Intermediate Hamiltonians for a harmonic trap with a Gaussian dimple

In the continuum in three dimensions, H = −½∇² + V(r) (ħ = 1, unit mass), with V(r) = r²/2 − 5e^(−2r²). Bound the lowest level E with ℓ = 0 and with ℓ = 1, by splitting off a solvable harmonic Hamiltonian H₀ and projecting the rest on N functions. Errors, in brackets, are relative to the kinetic energy.

Bounds are rounded outwards (lower ones down, upper ones up). Errors come from the printed numbers.

Write H = H₀ + W with W > 0. By Cauchy–Schwarz, W ≥ Σ|i⟩(B⁻¹)ᵢⱼ⟨j| for any N functions, where Bᵢⱼ = ⟨i|1/W|j⟩. Bazley takes H₀'s lowest eigenstates, so the levels are bounded below by those of an N×N matrix, but capped at the first level of H₀ that is left out. Ritz's upper bound uses ⟨i|W|j⟩ in place of B⁻¹. Integrals and eigenvalues are enclosed in interval arithmetic, and errors are measured from the middle of a validated node count's interval. The tables give that matrix's lowest eigenvalue, the cap, and the resulting bounds.

For ℓ = 0, 0.0355 < E < 0.0356, with a kinetic energy near 1.65, and the next level is between 2.8122 and 2.8123, with a kinetic energy near 1.87. The base potential 0.5r² − 5.25 leaves W = 5.25 − 5e^(−2r²). H₀'s levels begin −3.75, −7/4 and 1/4, and its first two reduced radial functions are r e^(−r²/2) and (1 − 2r²/3)r e^(−r²/2). In the first, ⟨1/W⟩ ≈ 0.2776207, whose inverse 3.60204 replaces ⟨W⟩ = 21/4 − 5√3/9 ≈ 4.28775. For N = 2, with normalized functions, B ≈ [[0.277621, 0.0848282], [0.0848282, 0.279628]] and B⁻¹ ≈ [[3.97003, −1.20435], [−1.20435, 3.94153]].
N | matrix's lowest | cap | lower | Ritz | lower, next level
1 | −0.148 | −7/4 | −1.75 (108%) | 0.54 (31%) | −1.75 (244%)
2 | −0.351 | 1/4 | −0.36 (24%) | 0.29 (15%) | 0.25 (137%)
3 | −0.310 | 9/4 | −0.31 (21%) | 0.17 (8.1%) | 2.25 (30%)
4 | −0.218 | 4.25 | −0.22 (15%) | 0.105 (4.2%) | 2.66 (8.1%)
6 | −0.074 | 8.25 | −0.08 (7.0%) | 0.056 (1.2%) | 2.716 (5.1%)
The cap sets the lower bound on E at N = 1.

Lowering the base to 0.5r² − 8.2 makes W more nearly constant, but lowers the caps. In its lowest state, ⟨1/W⟩ ≈ 0.1429858, whose inverse 6.99370 replaces ⟨W⟩ = 8.2 − 5√3/9 ≈ 7.23775. For N = 2, with normalized functions, B ≈ [[0.1429858, 0.01852621], [0.01852621, 0.1402644]] and B⁻¹ ≈ [[7.11547, −0.939816], [−0.939816, 7.25352]].
N | matrix's lowest | cap | lower | Ritz | lower, next level
1 | 0.294 | −4.7 | −4.70 (287%) | 0.54 (31%) | −4.70 (402%)
2 | 0.0611 | −2.7 | −2.70 (166%) | 0.29 (15%) | −2.70 (295%)
3 | −0.0033 | −0.7 | −0.70 (45%) | 0.17 (8.1%) | −0.70 (188%)
4 | −0.0116 | 1.3 | −0.012 (2.9%) | 0.105 (4.2%) | 1.30 (81%)
6 | 0.0071 | 5.3 | 0.007 (1.7%) | 0.056 (1.2%) | 2.790 (1.2%)
The cap sets the lower bound on E at N = 1, 2 and 3.
The lowered base gives the better lower bound on E at N = 4 and 6.

For ℓ = 1, 2.04684 < E < 2.04685, with a kinetic energy near 1.75, and the next level is between 4.0464 and 4.0465, with a kinetic energy near 2.50. With the base 0.5r² − 5.25, H₀'s levels begin −2.75, −3/4 and 5/4, and its first two reduced radial functions are r²e^(−r²/2) and (1 − 2r²/5)r²e^(−r²/2). In the first, ⟨1/W⟩ ≈ 0.208359, whose inverse 4.79941 replaces ⟨W⟩ = 21/4 − 5√3/27 ≈ 4.92925. For N = 2, with normalized functions, B ≈ [[0.208359, 0.0206329], [0.0206329, 0.216115]] and B⁻¹ ≈ [[4.84522, −0.462582], [−0.462582, 4.67133]].
N | matrix's lowest | cap | lower | Ritz | lower, next level
1 | 2.04941 | −3/4 | −0.75 (160%) | 2.18 (7.6%) | −0.75 (192%)
2 | 1.9847 | 5/4 | 1.25 (46%) | 2.122 (4.3%) | 1.25 (112%)
3 | 1.9743 | 3.25 | 1.974 (4.2%) | 2.090 (2.5%) | 3.25 (32%)
4 | 1.9851 | 5.25 | 1.985 (3.5%) | 2.072 (1.4%) | 3.968 (3.1%)
6 | 2.0148 | 9.25 | 2.014 (1.9%) | 2.0547 (0.45%) | 3.993 (2.1%)
The cap sets the lower bound on E at N = 1 and 2.

Lowering the base to 0.5r² − 8.2 makes W more nearly constant, but lowers the caps. In its lowest state, ⟨1/W⟩ ≈ 0.1278592, whose inverse 7.82110 replaces ⟨W⟩ = 8.2 − 5√3/27 ≈ 7.87925. For N = 2, with normalized functions, B ≈ [[0.1278592, 0.006504604], [0.006504604, 0.1297386]] and B⁻¹ ≈ [[7.84110, −0.393123], [−0.393123, 7.72752]].
N | matrix's lowest | cap | lower | Ritz | lower, next level
1 | 2.1211 | −3.7 | −3.70 (328%) | 2.18 (7.6%) | −3.70 (310%)
2 | 2.0625 | −1.7 | −1.70 (214%) | 2.122 (4.3%) | −1.70 (230%)
3 | 2.04051 | 0.3 | 0.30 (99.8%) | 2.090 (2.5%) | 0.30 (150%)
4 | 2.0346 | 2.3 | 2.034 (0.73%) | 2.072 (1.4%) | 2.30 (70%)
6 | 2.03757 | 6.3 | 2.0375 (0.53%) | 2.0547 (0.45%) | 4.032 (0.58%)
The cap sets the lower bound on E at N = 1, 2 and 3.
The lowered base gives the better lower bound on E at N = 4 and 6.